Sturmian bounds for H₇⁶⁺ as a piece of the triangular lattice

Nuclei 1–7, each of charge 1, are fixed in the xy plane at (0,0), (0,2), (1,1), (3,1), (4,0), (4,2) and (5,1), with x in units of 0.75 and y in units of 0.75√3. An electron in ℝ³, at distances r₁, …, r₇ from them, has H = −½Δ − 1/r₁ − … − 1/r₇ in atomic units. We enclose its ground energy E.

Bounds are rounded outwards (lower ones down, upper ones up), and the ratios Mv/v up for E's lower bound and down for its upper one. Gaps and percentages of −E come from the printed bounds.

The point group C₂v makes the sites within {1,2} and {5,6} equivalent. The table gives the distances Rᵢⱼ, the potential of the other charges Zⱼ, and ⟨H⟩ (rounded up) in each nucleus's own 1s orbital. Distances, overlaps and matrices are shown rounded, but used unrounded.
site | to 1 | to 2 | to 3 | to 4 | to 5 | to 6 | to 7 | Σ Zⱼ/Rᵢⱼ | 1s energy
1 | 0 | 2.60 | 1.5 | 2.60 | 3 | 3.97 | 3.97 | 2.27 | −2.67
3 | 1.5 | 1.5 | 0 | 1.5 | 2.60 | 2.60 | 3 | 3.10 | −3.33
4 | 2.60 | 2.60 | 1.5 | 0 | 1.5 | 1.5 | 1.5 | 3.44 | −3.58
5 | 3 | 3.97 | 2.60 | 1.5 | 0 | 2.60 | 1.5 | 2.69 | −3.00
7 | 3.97 | 3.97 | 3 | 1.5 | 1.5 | 1.5 | 0 | 2.84 | −3.08
Site 4 gives E ≤ −3.58, and merging all 7 units of charge gives E ≥ −24.5.

In the inner product of −½Δ + k²/2, k/rᵢ = Σₙ Pᵢₙ/n, where Pᵢₙ projects on the n² Sturmians of shell n about site i (hydrogen orbitals, all with exponent k). So H ≥ −k²/2 exactly when K = Σ ZᵢPᵢₙ/n is at most k (Birman–Schwinger). Past shell N, replacing 1/n by 1/(N+1) raises K and gives a lower bound on E, while replacing it by 0 gives an upper bound. As Σₙ Pᵢₙ = 1, either leaves a finite matrix.

For N = 1, K ≤ 3.5 + ½Σ ZᵢPᵢ₁, and that sum's nonzero eigenvalues are those of Mᵢⱼ = S(Rᵢⱼ)Zⱼ, with the overlap S(R) = (1+kR)e^(−kR). For a positive v, the top one lies between the least and greatest (Mv)ᵢ/vᵢ (Collatz–Wielandt). At k = 4.1, S(1.5) = 0.015 and the rest are under 0.0005. Here are M, with its columns summed over equivalent sites, and a v:
M | 1,2 | 3 | 4 | 5,6 | 7 | v | Mv/v
1 | 1.000 | 0.015 | <0.001 | <0.001 | <0.001 | 1 | 1.016
3 | 0.031 | 1 | 0.015 | 0.001 | <0.001 | 1 | 1.047
4 | 0.001 | 0.015 | 1 | 0.031 | 0.015 | 1 | 1.062
5 | <0.001 | <0.001 | 0.015 | 1.000 | 0.015 | 1 | 1.032
7 | <0.001 | <0.001 | 0.015 | 0.031 | 1 | 1 | 1.046
So K ≤ 3.5 + 1.062/2 ≤ 4.1, and E ≥ −8.405.
For the upper bound, K ≥ Σ ZᵢPᵢ₁. At k = 1.75, S(1.5) = 0.263, S(2.60) = 0.059, S(3) = 0.033 and S(3.97) = 0.0077. Here are M, with its columns summed over equivalent sites, and a v:
M | 1,2 | 3 | 4 | 5,6 | 7 | v | Mv/v
1 | 1.059 | 0.263 | 0.059 | 0.040 | 0.008 | 2 | 1.860
3 | 0.525 | 1 | 0.263 | 0.118 | 0.033 | 4 | 1.815
4 | 0.118 | 0.263 | 1 | 0.525 | 0.263 | 6 | 1.783
5 | 0.040 | 0.059 | 0.263 | 1.059 | 0.263 | 4 | 1.859
7 | 0.015 | 0.033 | 0.263 | 0.525 | 1 | 5 | 1.767
So K reaches 1.767 ≥ 1.75, and E ≤ −1.53125.

More shells, with k tuned, give these bounds in interval arithmetic. Only functions invariant under C₂v are needed, as the ground state is positive.
N | functions | tail 7/(N+1) | lower | upper | gap/(−E) | time
1 | 5 | 7/2 | −8.10 | −1.58 | 168% | 20 ms
2 | 17 | 7/3 | −4.97 | −2.40 | 66% | 20 ms
3 | 41 | 7/4 | −4.21 | −3.06 | 30% | 20 ms
4 | 79 | 7/5 | −4.00 | −3.51 | 13% | 20 ms
6 | 214 | 1 | −3.905 | −3.824 | 2.1% | 60 ms
8 | 450 | 7/9 | −3.893 | −3.870 | 0.59% | 0.1 s
12 | 1337 | 7/13 | −3.8879 | −3.8814 | 0.17% | 1.6 s
13 | 1666 | 1/2 | −3.8874 | −3.8821 | 0.14% | 2.5 s
From N = 8 to 13 the gap falls like N^−3.0. The upper bound passes site 4's −3.58 by N = 6. An uncertified Ritz calculation in 337 Gaussians gives −3.8855.

A cut only misprices the weight beyond it. Here, uncertified, are the N = 13 trial state's weights ⟨Pᵢₙ⟩ in percent, the Gaussians' ⟨1/rᵢ⟩ = −∂E/∂Zᵢ, and the same derivative of the N = 2 lower bound.
site | n=1 | 2 | 3 | 4 | 5 | 6 | 7 | n>7 | ⟨1/rᵢ⟩ | at N=2
1 | 0.9 | 4.2 | 13.4 | 24.1 | 26.1 | 17.9 | 7.4 | 6.0 | 0.399 | 0.885
3 | 12.7 | 20.9 | 27.8 | 24.4 | 9.9 | 2.2 | 0.7 | 1.4 | 0.702 | 1.01
4 | 45.9 | 36.2 | 13.7 | 2.8 | 0.7 | 0.2 | 0.1 | 0.4 | 1.19 | 1.62
5 | 8.7 | 23.1 | 34.7 | 23.2 | 6.5 | 1.6 | 0.7 | 1.5 | 0.675 | 1.19
7 | 12.2 | 26.4 | 31.8 | 18.0 | 6.2 | 2.6 | 1.2 | 1.6 | 0.729 | 1.42
So ⟨−½Δ⟩ ≈ −3.885 + 2×0.399 + 0.702 + 1.19 + 2×0.675 + 0.729 ≈ 0.88. Cutting only some sites from 8 shells to 2 drops the lower bound from −3.893 to −4.398 for {1,2} (13% of −E), −4.069 for {5,6} (4.5%), −3.985 for {3} (2.4%), −3.971 for {7} (2.0%) and −3.905 for {4} (0.31%).

Changing the charge of {3}, at N = 8:
charge | E
0.25 | [−3.457, −3.431]
0.5 | [−3.589, −3.564]
0.75 | [−3.732, −3.708]
1 | [−3.893, −3.870]
1.25 | [−4.093, −4.065]
1.5 | [−4.364, −4.318]
E is concave in it, with slope −⟨1/r₃⟩. So the chords from 1 to 0.5 and 1.25 prove 0.56 ≤ ⟨1/r₃⟩ ≤ 0.892.